²⁷Al in the d5/2–s1/2–d3/2 shell model with a contact force

²⁷Al is modelled as five protons and six neutrons outside an inert ¹⁶O core, in the finite basis of the orbits 0d5/2, 1s1/2 and 0d3/2 at ε = 0, 0.9 and 5.1 MeV. They interact only through the contact force −C b³ δ(r₁ − r₂), for oscillator orbitals of length b, with C = 80 MeV. Bound the ground-state energy E, the lowest of 80,115 levels.

Bounds are rounded outwards (lower ones down, upper ones up). Gaps come from the printed numbers, and each set of other percentages is rounded to sum to 100%, counting any unlisted rest.

Diagonal elements of the interaction V, in MeV:
d5/2–d5/2, J = 0…5: −4.00, −2.17, −0.91, −1.22, −0.38, −1.90
d5/2–s1/2, J = 2, 3: −0.63, −1.59 (T = 0) and −0.95, 0 (T = 1)
d5/2–d3/2, J = 1…4: −4.80, −1.90, −0.99, −1.90 (T = 0) and 0, −0.46, 0, −1.52 (T = 1)
s1/2–s1/2, J = 0, 1: −3.25, −3.25
s1/2–d3/2, J = 1, 2: −1.59, −0.95 (T = 0) and 0, −0.63 (T = 1)
d3/2–d3/2, J = 0…3: −2.67, −1.60, −0.53, −1.60
Between J = 0 pairs in d5/2, s1/2, d3/2, V ≈ [−4.00, −1.37, −3.27; −1.37, −3.25, −1.12; −3.27, −1.12, −2.67].

Average over all determinants of protons (d5/2)⁵, neutrons (d5/2)⁶. Pair counts times means of the unrounded V, isospin 0 then 1, are 17.5·(−1.7143) + 37.5·(−0.8000) for d5/2–d5/2. With Σε = 0, this centroid gives E ≤ −60.00.

H is the sum over 55 pairs of V + (ε₁ + ε₂)/10, whose lowest eigenvalues, with their (J, T), are at least −7.078 (0, 1), −7.061 (1, 0), −2.804 (3, 0) and −2.629 (2, 1). So E ≥ 55·(−7.078) ≥ −389.29. By Sasaki's bound one pair state holds at most (11 − 1)/2 = 5 pairs, so filling the multiplets gives E ≥ 15·(−7.078) + 15·(−7.061) + 25·(−2.804) ≥ −282.19.

Minimizing ⟨H⟩ over two-body density matrices that obey necessary conditions gives a lower bound. Coupled to good angular momentum, the matrix has 63 entries, with ⟨T²⟩ ≥ 3/4. D, Q and G require ⟨O†O⟩ ≥ 0 for O = aa, a†a† and a†a, and T1 and T2 require ⟨O†O + OO†⟩ ≥ 0 for a†a†a† and a†a†a, in blocks labelled by the rank and isospin of O. Where a row's optimum clearly violates a block not yet imposed, one is named.
conditions | blocks, largest size | E ≥ | gap | violated eigenvalue | time
D | 10, 5 | −389.29 | 3045% | G(1, 0): −4.6 | 20 ms
DQ | 20, 5 | −389.26 | 3045% | G(1, 0): −4.5 | 30 ms
DG | 22, 8 | −84.94 | 138% | Q(3, 0): −0.091 | 60 ms
DQG | 32, 8 | −84.64 | 135% | T2(5/2, 1/2): −0.24 | 80 ms
+T1 | 45, 22 | −81.55 | 106% | T2(5/2, 1/2): −0.12 | 0.2 s
+T2 | 60, 66 | −76.83 | 61% | – | 1 s
From above, Hartree–Fock (0.2 s) gives −63.04 and diagonalization (80,115 states, 11 s) gives −70.47. So −76.83 ≤ E ≤ −70.47 MeV, with the lower bound from the +T2 row, whose own certificate isn't printed. Gaps to that upper bound are shares of 10.47 MeV, the trial state's gain below the centroid.

In the trial state, the DQG certificate's squares make up its gap of 14.17 MeV (G 87%, D 8%, Q 5%). Of its 12 G blocks, these matter most. Listed, from unrounded values, are the lowest eigenvalue at the DQ optimum, the MeV lost if the block is dropped, its squares' value in the trial state, and the main transitions in its leading square.
block | eigenvalue | loss | value | transitions
(1, 0) | −4.50 | 20 | 2.10 | 41% d3/2→d5/2, 30% d3/2→d3/2, 14% d5/2→d3/2
(1, 1) | −1.17 | 13 | 2.58 | 46% d3/2→d5/2, 24% d5/2→d5/2, 14% d5/2→d3/2
(3, 0) | −4.50 | 9.2 | 1.96 | 36% d3/2→d5/2, 33% d5/2→d5/2, 19% d3/2→d3/2
(2, 0) | −4.33 | 2.4 | 0.87 | 43% d3/2→s1/2, 23% s1/2→d5/2, 22% d5/2→s1/2
(2, 1) | −1.12 | 2.2 | 1.71 | 32% d3/2→d5/2, 23% d3/2→s1/2, 21% s1/2→d5/2
(3, 1) | −1.17 | 1.6 | 2.07 | 30% d5/2→d5/2, 21% s1/2→d5/2, 21% d3/2→d5/2
(0, 1) | 1.71 | 0.44 | 0.90 | 90% s1/2→s1/2, 6% d5/2→d5/2, 4% d3/2→d3/2
(4, 0) | −3.99 | 0.020 | 0.08 | 70% d3/2→d5/2, 30% d5/2→d3/2

The orbits' occupations (uncertified), and the number of pairs in the fullest J = 0 isotriplet, with I the total spin:
optimum | d5/2 | s1/2 | d3/2 | pairs | ⟨I²⟩
DQ | 6.00 | 1.85 | 3.15 | 55.00 | −591.3
DQG | 6.53 | 2.18 | 2.30 | 2.63 | 0.0
+T1 | 6.91 | 2.15 | 1.94 | 3.09 | 0.04
+T2 | 7.25 | 2.35 | 1.41 | 3.11 | 2.2
Hartree–Fock | 6.86 | 3.11 | 1.03 | 1.92 | 19.6
diagonalization | 7.21 | 2.53 | 1.26 | 2.75 | 8.8

With ⟨H⟩ ≤ −70.47 added, the last rung proves that the lowest state has, on average, 4.51 to 10.43 nucleons in d5/2, 0.00 to 4.00 in s1/2 and 0.07 to 3.75 in d3/2. So d5/2 holds at least 0.57 fewer than the 11 of simple filling.